Freezing one spin at a time: a lower bound for a 16-site piece of the square lattice in the Hubbard model

The sites, with one orbital each, lie on a square grid:

     1   2
     3   4   5   6
 7   8       9  10  11
12  13      14  15  16

The 20 nearest-neighbour bonds are 1–2, 3–4–5–6, 7–8, 9–10–11, 12–13, 14–15–16, 1–3, 2–4, 3–8, 5–9, 6–10, 7–12, 8–13, 9–14, 10–15 and 11–16. The Hamiltonian is H = −t Σ hᵢⱼ + U Σ nᵢ↑nᵢ↓, where hᵢⱼ = Σσ (c†ᵢσ cⱼσ + h.c.) hops along a bond. Here t = 1 and U = 1, so energies are in units of t.

We bound E₀, the lowest energy of this finite lattice model with 14 electrons, from below using only 16×16 matrices.

Bounds are rounded outwards (lower ones down, upper ones up), unless marked “about”. Gaps and percentages come from the printed numbers.

The one-electron levels are ±2.735, ±2.375, ±1.914, ±1.414, ±0.922, ±0.486, ±0.359 and 0 (twice), so 14 free electrons close a shell below a gap of 0.359. Minimizing the one-body part and the interaction separately gives about −20.41. From above, the best determinant found gives −17.236 and a matrix-product state of bond dimension 200 gives E₀ ≤ −17.502, a correlation energy of 0.266.

Every multiplet has a state with seven electrons of each spin. Write H = H↑ + H↓, where H↑ has the up spins' one-body terms and half of the interaction. The down electrons don't move in H↑ (a Falicov–Kimball model), so its minimum is found by freezing them on seven sites, raising those by 0.5, and filling the lowest seven levels. H↓ has the same minimum. There are 11,440 patterns, in 8,437 symmetry classes, and all were bounded in interval arithmetic in 0.6 s. These are the lowest eight and the highest two. A bond is cut if just one of its ends holds a frozen electron.

frozen on | equivalent patterns | bonds cut | moving electrons there | energy ≥
{1, 6, 7, 9, 11, 13, 15} | 1 | 16 | 2.00 | −9.0838
{2, 6, 7, 9, 11, 13, 15} | 1 | 16 | 2.01 | −9.0792
{4, 6, 7, 9, 11, 13, 15} | 1 | 17 | 2.02 | −9.0773
{3, 6, 7, 9, 11, 13, 15} | 1 | 17 | 2.04 | −9.0721
{6, 7, 8, 9, 11, 13, 15} | 1 | 13 | 2.07 | −9.0630
{1, 4, 6, 7, 9, 11, 13} | 1 | 16 | 2.00 | −9.0582
{1, 4, 6, 7, 11, 13, 15} | 1 | 16 | 2.00 | −9.0580
{5, 6, 7, 9, 11, 13, 15} | 1 | 13 | 2.09 | −9.0578
{2, 3, 4, 5, 8, 12, 16} | 1 | 10 | not unique | −8.5292
{2, 3, 4, 5, 8, 10, 12} | 1 | 12 | not unique | −8.5235

With {1, 6, 7, 9, 11, 13, 15} frozen, the filled levels are −2.531, −2.233, −1.728, −1.186, −0.707, −0.461 and −0.237, and the next is 0.500. Before rounding, the filled levels add up to the table's first energy, so E₀ ≥ 2×(−9.0838) = −18.1676. That closes 77% of the distance from −20.41 to the upper bound and leaves 250% of the correlation energy.

Nothing yet makes the frozen and the moving electrons share one density, as the two spins do at Sᶻ = 0 in any multiplet. Adding Σ wᵢ(nᵢ↑ − nᵢ↓) to H↑ and subtracting it from H↓ leaves H unchanged, and keeps the halves mirror images. A moving electron now pays wᵢ and a frozen one −wᵢ. The table gives mean densities per spin and site for the pattern above, each rounded on its own, and tuned values of w, with w₁ = 0.

equivalent sites | frozen | moving | trial state | w
1 | 1 | 0.34 | 0.50 | 0
2 | 0 | 0.56 | 0.50 | 0
3 | 0 | 0.50 | 0.50 | 0.03
4 | 0 | 0.46 | 0.50 | 0
5 | 0 | 0.57 | 0.50 | 0.01
6 | 1 | 0.29 | 0.40 | −0.03
7, 13 | 1 | 0.22 | 0.27 | −0.08
8 | 0 | 0.51 | 0.49 | 0.02
9 | 1 | 0.31 | 0.39 | −0.02
10 | 0 | 0.60 | 0.49 | 0.01
11 | 1 | 0.30 | 0.39 | −0.02
12 | 0 | 0.56 | 0.47 | 0.02
14 | 0 | 0.62 | 0.47 | 0.03
15 | 1 | 0.31 | 0.39 | −0.03
16 | 0 | 0.62 | 0.48 | 0.01

lowest patterns now | bonds cut | filled levels' sum ≥ | Σw over the pattern | energy ≥
{1, 4, 5, 10, 12, 14, 16} | 16 | −8.7757 | 0.08 | −8.8557
{1, 6, 7, 8, 9, 12, 14} | 10 | −8.9142 | −0.06 | −8.8542
{7, 8, 9, 10, 12, 14, 16} | 10 | −8.8635 | −0.01 | −8.8535
{1, 6, 7, 8, 9, 11, 12} | 12 | −8.9633 | −0.11 | −8.8533
{5, 7, 8, 10, 12, 14, 16} | 14 | −8.8332 | 0.02 | −8.8532
{2, 3, 5, 7, 10, 14, 16} | 18 | −8.8417 | 0.01 | −8.8517

So E₀ ≥ 2×(−8.8557) = −17.7114, and the gap shrinks by 69%, to 79% of the correlation energy. For other U and electron numbers N the same steps give:

U | N | a lowest pattern at w = 0 | bonds cut | E₀ ≥ | with tuned w | E₀ ≤ (determinant)
−4 | 14 | {2, 5, 8, 10, 12, 14, 16} | 18 | −39.365 | −39.125 | −36.093
0.5 | 14 | {1, 6, 7, 9, 11, 13, 15} | 16 | −19.226 | −18.947 | −18.820
2 | 14 | {1, 6, 7, 9, 11, 13, 15} | 16 | −16.388 | −15.914 | −14.338
4 | 14 | {1, 6, 7, 9, 11, 13, 15} | 16 | −13.825 | −13.399 | −10.271
8 | 14 | {2, 5, 6, 7, 11, 13, 16} | 11 | −11.278 | −10.756 | −6.887
16 | 14 | {1, 2, 3, 7, 12, 13, 14} | 7 | −9.683 | −9.240 | −5.522
1 | 8 | {2, 6, 11, 14} | 8 | −16.275 | −16.010 | −15.828
1 | 10 | {1, 2, 7, 12, 13} | 4 | −17.642 | −17.324 | −17.086
1 | 12 | {1, 4, 6, 7, 13, 16} | 13 | −18.124 | −17.862 | −17.388
1 | 16 | {1, 4, 6, 8, 9, 11, 12, 15} | 20 | −17.381 | −17.381 | −16.623
1 | 18 | {2, 3, 4, 5, 8, 10, 12, 14, 16} | 16 | −16.168 | −15.712 | −15.236
1 | 20 | {2, 3, 5, 8, 9, 10, 11, 12, 14, 15} | 13 | −14.124 | −13.862 | −13.388